The monomer–dimer gas on the trillium lattice with two types of bond

The infinite trillium lattice has sites A, B, C and D in each cell (r₁,r₂,r₃). With a bare letter meaning cell 0, the bonds of type 1 are the translates of A–B, A–B(0,1,0), A–C, A–C(0,0,−1), A–D(0,1,−1), A–D(1,1,−1), B–C(−1,0,0), B–D and C–D(1,0,0); those of type 2 are the translates of B–C, B–D(0,0,−1) and C–D(1,1,0). Dimers cover bonds, no two sharing a site, with activity 3z on type 1 and z on type 2, where z = 1/2. Bound the pressure p = lim (ln Z)/N per site.

Bounds are rounded outwards (lower ones down, upper ones up). Gaps and percentages come from the printed numbers.

By Heilmann–Lieb the matching polynomial's roots are real, with squares x ≤ 4×15 = 60, as a path continues along bonds of total weight at most 15. So p is the mean of g(x) = ½ ln(1 + (1/2)x), whose derivatives alternate in sign. By Godsil, ⟨xᵏ⟩ counts closed walks of length 2k on the tree of self-avoiding paths, each outward step weighted by its activity over z.

From A, the paths of 1, 2, … steps weigh 18, 198, 2412, 28980, 340938, and the closed walks of 2, 4, … steps 18, 18² + 6×3×11 = 522, 18³ + 2×18×198 + 6×3×11² + 2412 = 17550, then 637938 and 24365088.
From B, C or D, the paths of 1, 2, … steps weigh 14, 182, 2132, 25484, 302222, and the closed walks of 2, 4, … steps 14, 14² + 2×3×15 + 2×3×11 + 2×13 = 378, 14³ + 2×14×182 + 2×3×15² + 2×3×11² + 2×13² + 2132 = 12386, then 445714 and 16951944.
With four rings of 3 bonds per cell, of total weight 54, the mean first departs from that on the tree of all non-reversing paths at k = 3: 13758 − 6×54/4 = 13677.

For k = 0, 1, …, the moments mₖ = ⟨xᵏ⟩ begin 1, 15, 414, 13677, 493770, 18805230, 742384998, 30074538033. The means of (60 − x)xᵏ begin 45, 486, 11163, 326850, 10820970, 385928802.

A Gauss, Radau or Lobatto rule replaces the spectrum by a few weighted nodes with the same moments up to order K, fixing none, one or both ends of x's range as nodes. The others are the roots of a polynomial that is orthogonal under the weight which vanishes at those ends. The rule integrates a Hermite interpolant of g, whose remainder has one sign, so rules with a node at 0 give lower bounds and the others upper bounds.
K = 1: Lobatto gives (3/4) g(0) + (1/4) g(60), so p ≥ 0.429.
   Gauss gives g(15), so p ≤ 1.071.
K = 2: Radau gives (21/46) g(0) + (25/46) g(138/5), so p ≥ 0.732.
   Radau gives (75/82) g(54/5) + (7/82) g(60) ≈ 0.849 + 0.147, so p ≤ 0.996.
K = 3: Lobatto gives 0.3974 g(0) + 0.57138 g(3721/162) + 0.031264 g(60) ≈ 0 + 0.7212 + 0.0537, so p ≥ 0.774.
   Gauss, from the roots of 63x² − 2489x + 11253, gives 0.663406 g(5.20748) + 0.336594 g(34.3005) ≈ 0.42523 + 0.48784, so p ≤ 0.914.
K = 4: Radau, from the roots of 3751x² − 193808x + 1928939, gives 0.29795 g(0) + 0.47776 g(13.46) + 0.22429 g(38.21) ≈ 0 + 0.4885 + 0.3365, so p ≥ 0.825.
   Radau, from the roots of 29571x² − 1031448x + 3804059, gives 0.6052 g(4.192) + 0.3829 g(30.69) + 0.01188 g(60) ≈ 0.3420 + 0.5349 + 0.0204, so p ≤ 0.898.
K = 5: Lobatto, from the roots of x² − 47.04x + 407.9, gives 0.2720 g(0) + 0.4566 g(11.47) + 0.2669 g(35.57) + 0.004523 g(60) ≈ 0 + 0.435 + 0.391 + 0.008, so p ≥ 0.834.
   Gauss, from the roots of 574733x³ − 36547747x² + 566272286x − 1223940273, gives 0.48235 g(2.5707) + 0.35927 g(20.39) + 0.15838 g(40.63) ≈ 0.1993 + 0.4339 + 0.2423, so p ≤ 0.876.

Gaps are relative to the last row's midpoint, p ≈ 0.858, and K = 9 is skipped.
K | p ≥ | p ≤ | gap/p
6 | 0.847 | 0.871 | 2.8%
7 | 0.850 | 0.865 | 1.7%
8 | 0.8544 | 0.8626 | 0.96%
10 | 0.8567 | 0.8597 | 0.35%
These rules and 10 exact moments took 1 s. The Mayer series begins 15/4 − 207/8 + 4559/16 − 246885/64 ≈ −3595, with growing terms. At K = 8, knowing only x ≤ 120 gives p ≤ 0.8634, and having no ceiling p ≤ 0.8641, which multiply the gap by 1.1 and 1.2.

The covered share of the sites is ρ = ⟨zx/(1 + zx)⟩. Its derivatives in x alternate too, and the rules without the top node are Padé approximants. These are the first few.
ρ ≤ 15z/(1 + 15z) ≤ 0.8824
ρ ≥ 75z/(5 + 138z) ≥ 0.5067
ρ ≤ (945z + 11253z²)/(63 + 2489z + 11253z²) ≤ 0.7974
ρ ≥ (56265z + 1354206z²)/(3751 + 193808z + 1928939z²) ≥ 0.6290
K = 10 gives 0.699 ≤ ρ ≤ 0.713. The Bethe approximation, which ignores rings, gives p ≈ 0.8611, and that lies 0.16% of p above the upper bound.